Bottom of the lowest band, from local energies, in a hexagonal lattice with space group P3̄m1

A particle in the infinite continuum has H = −∇² + V, where

V = −0.3 C₁ − 0.1 C₂
C₁ = cos z
C₂ = cos(x + z) + cos(y − z) + cos(x − y − z)

The coordinates are the phases bᵢ·r of the cell's reciprocal basis, so ∇² = ∂x² + ∂x∂y + ∂y² + 0.5∂z², with energies in units of ħ²b₁²/2m. Reciprocal vectors G = (h, j, l) have integer entries, and |G|² = h² + hj + j² + 0.5l². Bound the least energy E₀, which is measured from V's mean.

Bounds are rounded outwards (lower ones down, upper ones up). Percentages come from the printed numbers.

Term by term, V ≥ v = −(0.3×1 + 0.1×3) = −0.6. To improve on E₀ ≥ −0.6, write H = (∇ + ∇S)†·(∇ + ∇S) + ε, with S real and periodic. Here ε = V + ∇²S − |∇S|² is the local energy of exp(−S). The first term is nonnegative and annihilates exp(−S), so min ε ≤ E₀ ≤ max ε (Barta).

Build S from C₁ and C₂. Each symmetrized wave C below has −∇²C = tC, so its coefficient in ∇Cᵢ·∇Cⱼ is that in CᵢCⱼ times (tᵢ + tⱼ − t)/2.

wave | t | size at most
C₁ | 0.5 | 1
C₂ | 1.5 | 3
C₃ = cos x + cos y + cos(x − y) | 1 | 3
C₄ = cos 2z | 2 | 1
C₅ = cos(2x − y) + cos(x − 2y) + cos(x + y) | 3 | 3
C₆ = cos(x + 2z) + cos(y − 2z) + cos(x − y − 2z) | 3 | 3
C₇ = cos(x − 2z) + cos(y + 2z) + cos(x − y + 2z) | 3 | 3
C₈ = cos(2x + 2z) + cos(2y − 2z) + cos(2x − 2y − 2z) | 6 | 3

C₁² = 1/2 + (1/2) C₄, so |∇C₁|² = 1/4 − (1/4) C₄
C₁C₂ = (1/2) C₃ + (1/2) C₆, so ∇C₁·∇C₂ = (1/4) C₃ − (1/4) C₆
C₂² = 3/2 + C₅ + C₇ + (1/2) C₈, so |∇C₂|² = 9/4 − (3/4) C₈

For S = s₁C₁ + s₂C₂, ε has mean −0.25 s₁² − 2.25 s₂², and its terms include C₁ times −0.3 − 0.5 s₁ and C₂ times −0.1 − 1.5 s₂.

The coefficients −0.6 and −1/15 would make ∇²S cancel V. Tuned for a term-by-term estimate, S = −0.3 C₁ − 0.067 C₂ gives
ε = −0.03260025 − 0.15 C₁ + 0.0005 C₂ − 0.01005 C₃ + 0.0225 C₄ + 0.01005 C₆ + 0.00336675 C₈.
The waves add up to at most 0.24441 in size, so E₀ ≥ −0.2771.

Tuned for the true minimum, S = −0.32 C₁ − 0.069 C₂ gives
ε = −0.03631225 − 0.14 C₁ + 0.0035 C₂ − 0.01104 C₃ + 0.0256 C₄ + 0.01104 C₆ + 0.00357075 C₈.
At (π, π/2, 0), ε ≈ −0.1578, and subdivision proves −0.1692 ≤ ε ≤ 0.144 everywhere.

Since min ε is concave in S, it can be maximized numerically, and then proved by subdivision. The listed waves join S in order of their terms' sizes in the last ε above. The shortfall is measured from the upper end of −0.089741 ≤ E₀ ≤ −0.089740, which Ritz's method and a Schur complement give in 770 fully symmetric functions (the ground state is positive, so it has that symmetry).

waves in S | rounded coefficients of C₁, C₂ | E₀ ≥ | relative shortfall | time
C₁ and C₂ | −0.32, −0.069 | −0.1692 | 89% | 34 ms
+ C₃, C₆ | −0.42, −0.067 | −0.1295 | 44% | 63 ms
+ C₄, C₅, C₇, C₈ | −0.50, −0.063 | −0.1029 | 15% | 0.4 s
+ 8 more from the previous row's ε | −0.55, −0.065 | −0.0928 | 3.4% | 0.7 s
+ 16 more from the previous row's ε | −0.56, −0.064 | −0.08995 | 0.23% | 1.1 s

The dual of the first row minimizes the energy over densities subject only to the uncertainty relation ⟨−∇²⟩ ≥ (1/16) ⟨C₁⟩²/⟨1/4 − (1/4) C₄⟩ and those for other mixtures of C₁ and C₂. These means are uncertified:

mean of | relaxed density | ground state
C₁ | 0.61 | 0.47
C₂ | 0.69 | 0.21
−∇² | 0.084 | 0.074

Second-order perturbation theory gives −0.3²×(1/2)/0.5 − 0.1²×(3/2)/1.5 ≈ −0.1000, which is provably too low, by about 11% of |E₀|.